Exactly solvable pieces for the spin-1/2 Heisenberg model on the kagome lattice with centred hexagons, J = (1, 1/4)

Spins 1/2 sit on the infinite kagome lattice with centred hexagons. Its 2D cell has four sites (A1 to A3, B), and A2(0,1) is A2 shifted by (0,1) cells. Each cell's twelve bonds form two symmetry classes:
class 1, J₁ = 1: A1–A2, A1–A2(0,1), A1–A3, A1–A3(−1,1), A2–A3, A2–A3(−1,0) (making a connected net)
class 2, J₂ = 1/4: A1–B, A1–B(−1,0), A2–B(−1,0), A2–B(0,−1), A3–B, A3–B(0,−1) (spokes, making a connected net)
H = Σ J Sᵢ·Sⱼ counts each bond once, with ħ = 1. Bound the ground-state energy per site, e.

Decimal bounds are rounded outwards (lower ones down, upper ones up). Gaps and percentages come from the printed numbers.

Let cₖ be the mean of ⟨S·S⟩ over class k. The classes have 3/2 and 3/2 bonds per site, so e = (3/2)c₁ + (3/8)c₂. An operator inequality on a small piece, averaged over its symmetry copies, constrains c₁ and c₂ in any state. Minimizing e under such constraints gives a lower bound. A piece's sites are numbered as listed, and a sum of spins shares its letter with its quantum number.

Single bonds allow −3/4 ≤ c₁, c₂ ≤ 1/4, so e ≥ −45/32, with the optimum c = (−3/4, −3/4).

Stars.
(a) On the four-arm star {A1, A2, A3, A2(0,1), A3(−1,1)}, K = S₂+S₃+S₄+S₅ and T = S₁+K give S₁·K = (1/2)T(T+1) − (1/2)K(K+1) − 3/8, with minimum −3/2 at (K, T) = (2, 3/2) (next −1 at (1, 1/2), then 0 at (0, 1/2)). Its four bonds of class 1 give 4c₁ ≥ −3/2, which the last optimum's −3 violates.
(b) On the six-arm star {A1, A2, A3, B, A2(0,1), B(−1,0), A3(−1,1)}, K = S₂+…+S₇ and T = S₁+K give S₁·K = (1/2)T(T+1) − (1/2)K(K+1) − 3/8, with minimum −2 at (K, T) = (3, 5/2) (next −3/2 at (2, 3/2), then −1 at (1, 1/2)). Its bonds 1–2, 1–3, 1–5, 1–7 (class 1) and 1–4, 1–6 (class 2) give 4c₁ + 2c₂ ≥ −2, which the last optimum's −9/2 violates.
By (a) and (b), e = (3/16)(4c₁) + (3/16)(4c₁ + 2c₂) ≥ −9/32 − 3/8 = −21/32, now at c = (−3/8, −1/4).

Simplices.
(c) On the triangle {A1, A3, B}, T = S₁+S₂+S₃ gives S₁·S₂ + S₁·S₃ + S₂·S₃ = (1/2)T(T+1) − 9/8, with minimum −3/4 at T = 1/2 (next 3/4 at 3/2). Its bonds 1–2 (class 1) and 1–3, 2–3 (class 2) give c₁ + 2c₂ ≥ −3/4, which the last optimum's −7/8 violates.
(d) The triangle {A1, A2, A3} has the levels of (c). Its three bonds of class 1 give 3c₁ ≥ −3/4, which the last optimum's −9/8 violates.
By (c) and (d), e = (3/16)(c₁ + 2c₂) + (7/16)(3c₁) ≥ −9/64 − 21/64 = −15/32, now at c = (−1/4, −1/4).

Complete multipartite pieces gain nothing, as c = (−1/4, −1/4) still satisfies the one inequality kept for these pieces: 2c₁ + 2c₂ ≥ −2, from equal weights on the square {A1, A2, A3, B(−1,0)} (opposite corners first).

Pieces with weighted inner bonds.
(e) On the three-triangle windmill {A1, A2, B(−1,0), A3, B, A2(0,1), A3(−1,1)}, K = S₂+S₃, L = S₄+S₅, M = S₆+S₇, N = K+L+M and T = S₁+N give 2S₁·N + S₆·S₇ + S₄·S₅ + S₂·S₃ = T(T+1) − N(N+1) + (1/2)M(M+1) + (1/2)L(L+1) + (1/2)K(K+1) − 3, with minimum −13/4 at (K, L, M, N, T) = (0, 0, 1, 1, 1/2), (0, 1, 1, 2, 3/2) and (1, 1, 1, 3, 5/2) (next −9/4), up to swapping like groups of sites. Its bonds 1–2, 1–4, 1–6, 1–7, 6–7 (class 1) and 1–3, 1–5, 2–3, 4–5 (class 2), counted with their weights, give 9c₁ + 6c₂ ≥ −13/4, which the last optimum's −15/4 violates.
By (d) and (e), e = (5/16)(3c₁) + (1/16)(9c₁ + 6c₂) ≥ −15/64 − 13/64 = −7/16, now at c = (−1/4, −1/6).

Trial states give upper bounds.
Point the spins in a plane, with A1 at 0°, A2 at 120°, A3 at 240°, B at 120°, and turn them by 240° and 120° per cell along the two axes. Then c₁ = (1/4)cos 120° and c₂ = (1/4)cos 120°, so e ≤ −15/64 < −0.2343.
Put A3 and B down and A1 and A2 up in every cell. Then 4 of 6 and 4 of 6 bonds are antiparallel, so c = (−1/12, −1/12) and e ≤ −5/32 = −0.15625.
On each antiparallel bond, with i up and j down, now apply exp(−2iθ SˣᵢSʸⱼ), and write s = sin θ, u = cos θ. These gates commute, and a partner of spin S shortens a site's mean spin by u^(2S). Summing 2S over a site's partners gives m = 4. With g = uᵐ⁻¹, a gated bond's ⟨S·S⟩ is multiplied by gᵢgⱼ + s(gᵢ + gⱼ), and any other's by u^(2S) for each partner that its ends don't share:
  c₁ = (1/12)u⁴ − (1/6)u⁶ − (1/3)su³
  c₂ = (1/12)u⁴ − (1/6)u⁶ − (1/3)su³
At s = 0.34, c ≈ (−0.14437, −0.14437) and e ≤ −0.2706.
Or isolate the braced square {B, A1, A3, A2(0,1)}, repeated in every cell. Rotation-averaged ground states make all other bonds vanish. On {B, A1, A3, A2(0,1)}, K = S₃+S₄, L = S₂+K and T = S₁+L give (1/4)S₁·L + S₂·K = (1/8)T(T+1) + (3/8)L(L+1) − (1/2)K(K+1) − 15/32, with minimum −19/16 at (K, L, T) = (1, 1/2, 0). So e ≤ (−19/16)/4 = −19/64 < −0.2968.

Each row keeps the pieces above it, except in the last column. Gaps run from the exact fractions above to the −19/64 of the product of pieces, relative to its magnitude.
pieces added | inequalities kept for these pieces (the strongest for each left side) | e ≥ | gap | e ≥ from these and single bonds
single bonds | 4 | −1.4063 | 374% | −1.4063
stars | 6 | −0.6563 | 121% | −0.6563
simplices | 2 | −0.4688 | 58% | −0.4688
complete multipartite pieces | 1 | −0.4688 | 58% | −1.2188
pieces with weighted inner bonds | 34 | −0.4375 | 47% | −0.4375
The last column also rests on:
  6c₁ ≥ −3/2, from weights 1 (1–2, 1–3, 1–4, 1–5, 2–3, 4–5) on the bow tie {A1, A2, A3, A2(0,1), A3(−1,1)}
  for complete multipartite pieces, e = (9/8)c₁ + (3/16)(2c₁ + 2c₂) ≥ −27/32 − 3/8 = −39/32
  for pieces with weighted inner bonds, e = (5/32)(6c₁) + (1/16)(9c₁ + 6c₂) ≥ −15/64 − 13/64 = −7/16
Of the inequalities kept in all rows together, 36 aren't printed above, as no bound in the table needs them.

So −0.4375 ≤ e ≤ −0.2968. The product of pieces, with c = (−1/6, −1/8), leaves slack 1/4 in (d) and 1 in (e). Multiplied by 5/16 and 1/16, that is 56% and 44% of the gap of 9/64. With e ≤ −19/64, single bonds and the lettered inequalities force −0.250 ≤ c₁ ≤ −0.119; −0.316 ≤ c₂ ≤ 0.209.